A few dressed operators in place of all of T1 and T2: one C–F σ bond and one C–H σ bond of the molecule FC1N=CO1

The molecule C₂H₂FNO (SMILES FC1N=CO1, with its heavy atoms numbered from the left). Bond lengths in Å: F–C2 1.33; C2–H6 1.09. We keep 4 electrons in 4 atom-centred combinations of RHF/6-31G orbitals, and freeze the other 34. They are 1 = sp(F→C2), 2 = sp(C2→F), 3 = sp(C2→H6), 4 = s(H6).

H = Σ h_pq E_pq + ½ Σ (pq|rs)(E_pq E_rs − δ_qr E_ps), where E_pq = a_p†a_q + b_p†b_q, and a and b annihilate up and down electrons. Our bounds are for this finite model, defined by these rounded integrals, with h_pq = h_qp, (pq|rs) = (qp|rs) = (rs|pq) and all others zero. All energies are in millihartree.
h11 = −2508, h22 = −2064, h33 = −2097, h44 = −1560, h12 = −587, h13 = −54, h14 = −33, h23 = −160, h24 = −36, h34 = −425
(11|11) = 1159, (11|22) = 550, (11|33) = 406, (11|44) = 277, (22|22) = 748, (22|33) = 647, (22|44) = 372, (33|33) = 839, (33|44) = 501, (44|44) = 804
(12|12) = 17, (13|13) = 3, (14|14) = 1, (23|23) = 67, (24|24) = 6, (34|34) = 14
(11|12) = 14, (11|13) = −30, (11|14) = −1, (11|23) = 40, (11|24) = 13, (11|34) = −11, (22|12) = 39, (22|13) = 2, (22|23) = 31, (22|24) = 14, (22|34) = −18, (33|12) = 6, (33|13) = 13, (33|14) = 1, (33|23) = 20, (33|24) = −2, (33|34) = 7, (44|12) = 1, (44|13) = 6, (44|14) = 3, (44|23) = 14, (44|24) = −30, (44|34) = 29
(12|23) = 8, (12|24) = 2, (12|34) = −1, (13|23) = −5, (13|24) = −1, (13|34) = 1, (14|23) = −1, (14|24) = −1, (23|24) = −3, (23|34) = 3, (24|34) = −3

Can we bound the energy E of the lowest singlet to within 0.05 with a few well-chosen sums of cubic operators? The variational 2-RDM (two-electron reduced density matrix) lower bound, or bootstrap, is a semidefinite program. Its unknowns are the one- and two-body moments (expectation values), and it minimizes ⟨H⟩ under conditions that the true state meets. The moments that it finds, the minimizer, need not be those of any state. They can be taken real, and averaged over spin rotations. We start with the sum rules ⟨N⟩ = 4, ⟨E_pq N⟩ = 4⟨E_pq⟩ and ⟨S²⟩ = 0, and with ⟨O†O⟩ ≥ 0 for every O that removes two electrons (the P condition), adds two (Q) or moves one (G). The three-index conditions T1 and T2 are large, so we impose them only on a few chosen operators, such as eigenvectors of their matrices at the current minimizer. Each can give a separate inequality, or a row of a small matrix, which covers their combinations too. At each step we try further conditions, shortlist them by their results, and from that list keep the cheapest that meets the target, or else the cheapest that gains at least three quarters as much as the best.

For orbital 1, say, α1 = a1†a1, β1 = b1†b1, α1′ = 1 − α1, n1 = E11, q1 = n1 − 1, and S1 is its spin. A configuration lists the number of electrons in each orbital. The upper bound comes from a trial state, here the lowest singlet eigenvector, at −7242.395. Its main configurations, with their weights rounded down, are 1111 28.9%, 2011 24.0%, 1120 14.2%, 2020 13.0%, 1102 7.0%, 2002 5.2%. Numbers are computed in floating point unless they are called proved. Proved bounds are rounded outwards. Unproved energies and gains can be off by 1 in their last digit, as we round them so that they add up. Working uses the printed numbers, an expectation value given without working uses the unrounded moments, and a 0 may be a small number rounded.

Step 1. P, Q and G give −7243.235, which leaves a gap of 0.840. We show a few of the moments, rounded, in units of 10⁻⁴. We mostly pick ones that differ a lot from the trial state's, or that a test below depends on.
moment | meaning | trial state | minimizer
S1·S3 | spin correlation of sp(F→C2) and sp(C2→H6) | −63 | −105
S1·S4 | spin correlation of sp(F→C2) and s(H6) | 57 | 99
S2·S3 | spin correlation of sp(C2→F) and sp(C2→H6) | 61 | 104
S2·S4 | spin correlation of sp(C2→F) and s(H6) | −63 | −105
S3·S4 | spin correlation of sp(C2→H6) and s(H6) | −4295 | −4308
E32² | a pair from sp(C2→F) to sp(C2→H6) | −101 | −140
E31E32 | electrons from sp(F→C2) to sp(C2→H6) and from sp(C2→F) to sp(C2→H6) | 63 | 110
Against the trial state, the minimizer changes the terms of H that move no electrons by −1.65. Among the others, it saves most on moving a pair from sp(C2→F) to sp(C2→H6) (−0.26).

Erdahl's T1 condition is ⟨O†O + OO†⟩ ≥ 0 for any sum O of products of three annihilators. The three-body terms cancel. T2 is like T1, but for products of a creator followed by two annihilators.
We count one eigenvector for each spin multiplet, and mark the quartets with a star. T1's lowest eigenvalues are −7.9, −7.7, −7.3, −7.2, −2.9, −2.7, −2.1, −1.9. T2's lowest eigenvalues are −13, −13, −12, −12, −9.7, −9.6, −9.3, −9.0.

To find the numbered tests, we scan thousands of simple three-index inequalities at the minimizer, and pick a few that it breaks, favouring short ones with a large estimated gain.

(1) This tests the amplitude for moving an electron from sp(C2→F) to s(H6) with the T2 operators u = b3†a3a4, v = b1†a1a2 and w = b2†a2a4, writing (u,v) for ⟨u†v + vu†⟩.
(u,u) = ⟨α3β3′α4 + α3′β3α4′⟩ = ⟨β3 − α3β3 + α3α4 − β3α4⟩ = 5794 − 2922 + 2 − 2874 = 0
(v,v) = ⟨α1β1′α2 + α1′β1α2′⟩ = ⟨β1 − α1β1 + α1α2 − β1α2⟩ = 6753 − 4230 + 3 − 2522 = 4
(w,w) = ⟨α2β2′α4 + α2′β2α4′⟩ = ⟨β2 − α2β2 + α2α4 − β2α4⟩ = 3248 − 728 + 1372 − 1442 = 2450
(u,v) = 0
(u,w) = ⟨−a2†b3†b2a3⟩ = 70
(v,w) = ⟨a4†b1†b2a1⟩ = −69
For O = 20u − 9v − w, (O,O) = 400(0) + 81(4) + 2450 − 360(0) − 40(70) + 18(−69) = −1268, which is impossible. The trial state gives 469.

T2′ extends T2 by letting each of its two squares add its own single annihilators, on any of the same orbitals, to O. Three sets in braces give the orbitals for each of O's three factors. Eigenvectors halfway to the trial state are taken at the mean of its moments and the minimizer's.
A condition's cost is its number of Lagrange multipliers: one for an equation or inequality, and r(r + 1)/2 for each spin block with r rows, which makes 424 for P, Q and G. Its gain is the rise in the bound when we add it and solve again.
To search for good orbitals for a type of condition, we estimate the gains of many choices, solve with up to three of the most promising, and list the best. Other candidates may just take the orbitals of a numbered test. In all we solve with 13 conditions, and list 11.
condition | cost | gain
lowest T1 eigenvector | 1 | 0.241
6 lowest T1 eigenvectors as separate inequalities | 6 | 0.484
6 lowest T2 eigenvectors as separate inequalities | 6 | 0.478
(1) with any coefficients | 6 | 0.250
12 lowest T2 eigenvectors as separate inequalities | 12 | 0.502
6 lowest T1 eigenvectors as one matrix | 21 | 0.557
6 lowest T1 eigenvectors halfway to the trial state as one matrix | 21 | 0.659
6 lowest T2 eigenvectors as one matrix | 21 | 0.513
6 lowest T2 eigenvectors halfway to the trial state as one matrix | 21 | 0.615
T2′ on the commutators [H, a_p] | 78 | 0.000
T1 on {1,4}{2,4}{2,3,4} | 101 | 0.748
We keep the 6 lowest T1 eigenvectors halfway to the trial state as one matrix, and the gap falls to 0.181.

Step 2. The unit is now 10⁻⁵.
moment | meaning | trial state | minimizer
S1·S2 | spin correlation of sp(F→C2) and sp(C2→F) | −37663 | −37722
S2·S3 | spin correlation of sp(C2→F) and sp(C2→H6) | 606 | 670
S2·S4 | spin correlation of sp(C2→F) and s(H6) | −630 | −696
E32 | an electron from sp(C2→F) to sp(C2→H6) | 1811 | 2109
E42 | an electron from sp(C2→F) to s(H6) | −578 | −409

T1's lowest eigenvalues are −18, −17, −9.5, −9.0, −7.8, −5.6, −4.5, −4.3. T2's lowest eigenvalues are −30, −28, −22, −21, −19, −19, −18*, −17*. The lowest eigenvector of T2 begins 0.26 a1†a3b1 + 0.22 a1†a3b2 + 0.22 a2†a3b1 − 0.21 a1†a4b1 − 0.18 a4†a4b3. These terms carry 24% of its weight, and on their own give ⟨O†O + OO†⟩ = 2816, so the small terms are what makes it negative.

(2) This tests the amplitude for moving an electron from sp(C2→F) to s(H6) with the T1 operators u = a1a2b3, v = b1a3a4 and w = a1b2a3.
(u,u) = ⟨α1α2β3 + α1′α2′β3′⟩ = ⟨1 − α1 − α2 − β3 + α1α2 + α1β3 + α2β3⟩ = 17
(v,v) = ⟨β1α3α4 + β1′α3′α4′⟩ = ⟨1 − β1 − α3 − α4 + β1α3 + β1α4 + α3α4⟩ = 47
(w,w) = ⟨α1β2α3 + α1′β2′α3′⟩ = ⟨1 − α1 − β2 − α3 + α1β2 + α1α3 + β2α3⟩ = 24701
(u,v) = 0
(u,w) = ⟨−a2†b3†b2a3⟩ = 447
(v,w) = ⟨a4†b1†b2a1⟩ = −855
For O = 20u − 16v − w, (O,O) = 400(17) + 256(47) + 24701 − 640(0) − 40(447) + 32(−855) = −1707, which is impossible. The trial state gives 1123.

condition | cost | gain
lowest T1 eigenvector | 1 | 0.042
6 lowest T1 eigenvectors as separate inequalities | 6 | 0.058
6 lowest T2 eigenvectors as separate inequalities | 6 | 0.065
(2) with any coefficients | 6 | 0.005
12 lowest T2 eigenvectors as separate inequalities | 12 | 0.066
6 lowest T2 eigenvectors halfway to the trial state as one matrix | 16 | 0.080
6 lowest T1 eigenvectors as one matrix | 21 | 0.067
6 lowest T2 eigenvectors as one matrix | 21 | 0.072
6 lowest T1 eigenvectors in one matrix with those kept | 78 | 0.126
We keep the 6 lowest T1 eigenvectors in one matrix with those kept, and the gap falls to 0.055.

Step 3.
moment | meaning | trial state | minimizer
q3 | excess electrons in sp(C2→H6) | 15851 | 16046
q4 | excess electrons in s(H6) | −15861 | −16067
S1·S4 | spin correlation of sp(F→C2) and s(H6) | 568 | 590
E31 | an electron from sp(F→C2) to sp(C2→H6) | 1110 | 1102
E41 | an electron from sp(F→C2) to s(H6) | −1962 | −1550

T1's lowest eigenvalues are −6.7, −6.1, −3.5, −3.0, −2.2, −1.5, −0.6, −0.4. T2's lowest eigenvalues are −15, −13, −12, −11, −7.9, −7.3, −6.7*, −6.1*. The lowest eigenvector of T2 begins 0.29 b1†b2b1 − 0.27 a1†b4a4 + 0.26 a3†b4a4 − 0.24 a1†b2a2 − 0.23 b2†b2b1. These terms carry 34% of its weight, and on their own give ⟨O†O + OO†⟩ = 6165.

condition | cost | gain
6 lowest T1 eigenvectors as separate inequalities | 6 | 0.014
6 lowest T2 eigenvectors as separate inequalities | 6 | 0.012
6 lowest T1 eigenvectors as one matrix | 21 | 0.020
6 lowest T2 eigenvectors as one matrix | 21 | 0.016
6 lowest T2 eigenvectors halfway to the trial state as one matrix | 21 | 0.020
8 lowest T1 eigenvectors as one matrix | 36 | 0.027
12 lowest T2 eigenvectors as one matrix | 58 | 0.019
6 lowest T1 eigenvectors in one matrix with those kept | 171 | 0.039
We keep the 6 lowest T1 eigenvectors as separate inequalities, and the gap falls to 0.041.

These three additions cost 105, and meet the target. Leaving out each addition in turn would lose 0.000, 0.131 and 0.014. So step 1's addition, the costliest that the target can spare, could now be dropped, which would save 21 and leave a gap of 0.041. For comparison, P, Q and G would leave 0.014 with all of T1 at a cost of 220, or 0.000 with all of T2′ at a cost of 2928.

For the conditions that we kept, the Lagrange multipliers write H as a constant plus terms with nonnegative expectation values (a sum-of-squares certificate, too long to print). Rounding them and the trial state, checking in exact arithmetic and rounding the result outwards proves −7242.437 ≤ E ≤ −7242.395.
Evaluating the certificate in the trial state shows where the remaining gap is, rounded so as to add up: 0.004 in P, 0.003 in Q, 0.016 in G, 0.013 in step 2's addition and 0.005 in step 3's addition. The other condition has under 0.001.